Ising star of four spins with a uniform cavity mode

With Pauli matrices X, Y, Z, and no cut-off on the quanta, whose energy is the unit,
H = h + a†a + gV(a + a†), g = 0.6,
h = 0.5(X₁ + X₂ + X₃ + X₄) + 0.25(Z₁Z₂ + Z₁Z₃ + Z₁Z₄),
V = Z₁ + Z₂ + Z₃ + Z₄.
Enclose the lowest energy E.

Bounds are rounded outwards (lower ones down, upper ones up). Gaps come from the printed numbers.

h has the lowest level −2.095. With |A|² = A†A, dropping |a + gV|² leaves h − 0.36V² ≥ −5.320, where
V² = 4 + 2(Z₁Z₂ + Z₁Z₃ + Z₁Z₄ + Z₂Z₃ + Z₂Z₄ + Z₃Z₄).
The bound ignores the commutators
C = [h, V] = −i(Y₁ + Y₂ + Y₃ + Y₄),
D = [V, C] = −2(X₁ + X₂ + X₃ + X₄),
C†C = 4 + 2(Y₁Y₂ + Y₁Y₃ + Y₁Y₄ + Y₂Y₃ + Y₂Y₄ + Y₃Y₄).

Eigenstates have ⟨[H, Va]⟩ = ⟨(C − V)a − gV²⟩ = 0. Adding cg times this and its adjoint turns the square into |a + g(1 − c)V − gcC|², and leaves h − g²[(1 + c²)V² − c(1 − c)D + c²C†C]. Its lowest level, a lower bound on E for any c, is at least −5.304 at c = 0.02, −5.299 at 0.03, −5.293 at 0.05, −5.306 at 0.1 and −5.362 at 0.15 (near the best of eleven values tried, 10 ms in all). For c = 0.05 the operator is
h − 0.3609V² + 0.0171D − 0.0009C†C = −1.4472 + 0.4658(X₁ + X₂ + X₃ + X₄) − 0.0018(Y₁Y₂ + Y₁Y₃ + Y₁Y₄ + Y₂Y₃ + Y₂Y₄ + Y₃Y₄) − 0.4718(Z₁Z₂ + Z₁Z₃ + Z₁Z₄) − 0.7218(Z₂Z₃ + Z₂Z₄ + Z₃Z₄).

The adiabatic bound works with the coordinate q = (a + a†)/2 instead. The zero-point energy of an oscillator of frequency κ gives a†a ≥ (1 − κ²)q² − (1 − κ)/2, and what is left can be minimized at each q. The lowest level of h + 1.2qV is concave in q, so it lies above its chords, and its slope is at most 4.8 in size. At q = 0, ±0.4, …, ±2.8 it is at least −2.096, −2.623, −3.844, −5.466, −7.25, −9.096, −10.969, −12.858. With κ = 0.05 the worst piece is 0.269 − 4.6825q + 0.9975q² − 0.475, at q ≈ 2.347, so E ≥ −5.702. A finer and wider grid gives −5.701 at κ = 0.05, and a coherent state at q = 2.4 gives E ≤ −5.208.

Ritz gives −2.611 with 1 quantum, −3.131 with 2, −4.101 with 4, −5.001 with 8 and −5.22227 with 16. From below, E ≥ x if every 16×16 pivot Fₙ = h + n − x − (n + 1)g²VFₙ₊₁⁻¹V is positive, where a completed square shows Fₙ ≥ n/2 for large n. With that and Ritz at 39 quanta, E is in [−5.2228379, −5.2228378] (60 ms). Relative to the shift from h's level (≈ 3.13) the gaps are 3.1% (square), 2.2% (commutator) and 15% (adiabatic).

uncertified means | h | V² | D | C†C
lowest level at c = 0 | 0.003 | 14.79 | 2.64 | 2.76
at c = 0.05 | 0.07 | 14.98 | 2.41 | 2.92
Ritz state, with ⟨a†a⟩ ≈ 5.5 | 0.28 | 15.42 | 1.70 | 4.01

As g varies, with the lower bounds on the left:
g | square | commutator (c) | adiabatic (κ) | E | coherent state
0.15 | −2.166 | −2.146 (0.25) | −2.160 (0.88) | [−2.128, −2.127] | −2.095
0.3 | −2.431 | −2.347 (0.25) | −2.394 (0.5) | [−2.261, −2.260] | −2.095
0.45 | −3.242 | −3.153 (0.15) | −3.384 (0.1) | [−2.975, −2.974] | −2.905
0.6 | −5.320 | −5.293 (0.05) | −5.701 (0.05) | [−5.223, −5.222] | −5.208
0.9 | −12.324 | −12.316 (0.02) | −12.793 (0) | [−12.294, −12.293] | −12.284
1.2 | −22.351 | −22.347 (0.01) | −22.835 (0) | [−22.336, −22.335] | −22.332